Completing the square for a quartic potential in two dimensions

(a) A particle in two dimensions has H = −∇² + V with V = 9r⁴ (ħ²/2m = 1). E₀ is its lowest energy with angular momentum ℓ = 1. Bound E₀ from below by factorizing H, and from above by a trial state.
(b) As in (a), with ℓ = 3.

Bounds are rounded outwards (lower ones down, upper ones up). Gaps, and the percentages by which bounds miss, come from the rounded numbers as printed.

(a) Writing ψ = re^(iθ)f(r) makes f a radial function in 4 dimensions, with ∇²f = f″ + 3f′/r and weight r³.

For real W(r), integrating ‖f′ + Wf‖² by parts gives H = A†A + U, with A = d/dr + W and U = V + div W − W², where div W = W′ + 3W/r (it is enough to treat f that vanish near r = 0). As A†A ≥ 0, E₀ ≥ inf U, and a number lies under U if the difference can be written with no negative term.

With W = ar, U = 9r⁴ − a²r² + 4a, and inf U is largest near a = 3.30. For W = 3r,
  div W = 12 and W² = 9r²
  U = 9r⁴ − 9r² + 12
  U − 39/4 = 9r⁴ − 9r² + 9/4 = 9(r² − 1/2)² ≥ 0
so E₀ ≥ 39/4 = 9.75.

With W = br² + a, U = (9 − b²)r⁴ − 2abr² + 5br − a² + 3a/r, and inf U is largest near a = 1.01 and b = 2.95. For W = 35r²/12 + 1,
  div W = 175r/12 + 3/r and W² = 1225r⁴/144 + 35r²/6 + 1
  U = 71r⁴/144 − 35r²/6 + 175r/12 − 1 + 3/r
  r(U − 171/16) = 71r⁵/144 − 35r³/6 + 175r²/12 − 187r/16 + 3 = (r − 3/5)²[(r − 2)²(71r/144 + 704/375) + 6179r²/9000 + 4253r/18000] + (1/2)(r − 96/125)² + 27/15625 ≥ 0
so E₀ ≥ 171/16 > 10.687.

Upper bound. The mean energy of any trial state is at least E₀. The state f = e^(−ar²/2) has ⟨rⁿ⁺²⟩/⟨rⁿ⟩ = (n + 4)/(2a), and kinetic energy 2a. So ⟨H⟩ = 2a + 54/a², which has a minimum near a = 3.78, and a = 4 gives E₀ ≤ 8 + 27/8 = 91/8 = 11.375.

A more flexible state does better. Take f = (1 + 5r²/4)φ with φ = e^(−5r²/2), so that f′/φ = −25r³/4 − 5r/2. Averaging over the normalized φ², ⟨rⁿ⁺²⟩/⟨rⁿ⟩ = (n + 4)/10, so ⟨r²⟩ = 2/5, ⟨r⁴⟩ = 6/25, ⟨r⁶⟩ = 24/125 and ⟨r⁸⟩ = 24/125. Then
  norm = ⟨25r⁴/16 + 5r²/2 + 1⟩ = 3/8 + 1 + 1 = 19/8
  kinetic = ⟨625r⁶/16 + 125r⁴/4 + 25r²/4⟩ = 15/2 + 15/2 + 5/2 = 35/2
  potential = ⟨225r⁸/16 + 45r⁶/2 + 9r⁴⟩ = 27/10 + 108/25 + 54/25 = 459/50
and E₀ ≤ (35/2 + 459/50)/(19/8) = 5336/475 < 11.234.

So 10.687 ≤ E₀ ≤ 11.234, a gap of 4.9% of the height above the bottom of the well. Numerically (uncertified) E₀ ≈ 11.2204. On the same scale the lower bounds 9.750 and 10.687 miss it by 13% and 4.8%, and the upper bounds 11.375 and 11.234 by 1.4% and 0.12%. In the numerical state, and for the last W, ⟨A†A⟩ makes up 5% of E₀ − 171/16 and ⟨U − 171/16⟩ the other 95%.

(b) Writing ψ = r³e^(3iθ)f(r) makes f a radial function in 8 dimensions, with ∇²f = f″ + 7f′/r and weight r⁷.

For real W(r), integrating ‖f′ + Wf‖² by parts gives H = A†A + U, with A = d/dr + W and U = V + div W − W², where div W = W′ + 7W/r (it is enough to treat f that vanish near r = 0).

With W = ar, U = 9r⁴ − a²r² + 8a, and inf U is largest near a = 4.16. For W = 4r,
  div W = 32 and W² = 16r²
  U = 9r⁴ − 16r² + 32
  U − 224/9 = 9r⁴ − 16r² + 64/9 = 9(r² − 8/9)² ≥ 0
so E₀ ≥ 224/9 > 24.888.

With W = br² + a, U = (9 − b²)r⁴ − 2abr² + 9br − a² + 7a/r, and inf U is largest near a = 1.41 and b = 2.96. For W = 44r²/15 + 22/15,
  div W = 132r/5 + 154/(15r) and W² = 1936r⁴/225 + 1936r²/225 + 484/225
  U = 89r⁴/225 − 1936r²/225 + 132r/5 − 484/225 + 154/(15r)
  r(U − 394/15) = 89r⁵/225 − 1936r³/225 + 132r²/5 − 6394r/225 + 154/15 = (r − 1)²[(89/225)r(r − 2)² + (178/75)(r − 675/356)² + 11959/32040] + (1681/900)(r − 35/41)² ≥ 0
so E₀ ≥ 394/15 > 26.266.

Upper bound. The state f = e^(−ar²/2) has ⟨rⁿ⁺²⟩/⟨rⁿ⟩ = (n + 8)/(2a), and kinetic energy 4a. So ⟨H⟩ = 4a + 180/a², which has a minimum near a = 4.48, and a = 9/2 gives E₀ ≤ 18 + 80/9 = 242/9 < 26.889.

A more flexible state does better. Take f = (1 + 8r²/5)φ with φ = e^(−14r²/5), so that f′/φ = −224r³/25 − 12r/5. Averaging over the normalized φ², ⟨rⁿ⁺²⟩/⟨rⁿ⟩ = 5(n + 8)/56, so ⟨r²⟩ = 5/7, ⟨r⁴⟩ = 125/196, ⟨r⁶⟩ = 1875/2744 and ⟨r⁸⟩ = 9375/10976. Then
  norm = ⟨64r⁴/25 + 16r²/5 + 1⟩ = 80/49 + 16/7 + 1 = 241/49
  kinetic = ⟨50176r⁶/625 + 5376r⁴/125 + 144r²/25⟩ = 384/7 + 192/7 + 144/35 = 432/5
  potential = ⟨576r⁸/25 + 144r⁶/5 + 9r⁴⟩ = 6750/343 + 6750/343 + 1125/196 = 61875/1372
and E₀ ≤ (432/5 + 61875/1372)/(241/49) < 26.737.

So 26.266 ≤ E₀ ≤ 26.737, a gap of 1.8% of the height above the bottom of the well. Numerically (uncertified) E₀ ≈ 26.7148. On the same scale the lower bounds 24.888 and 26.266 miss it by 6.8% and 1.7%, and the upper bounds 26.889 and 26.737 by 0.65% and 0.083%. In the numerical state, and for the last W, ⟨A†A⟩ makes up 5% of E₀ − 394/15 and ⟨U − 394/15⟩ the other 95%.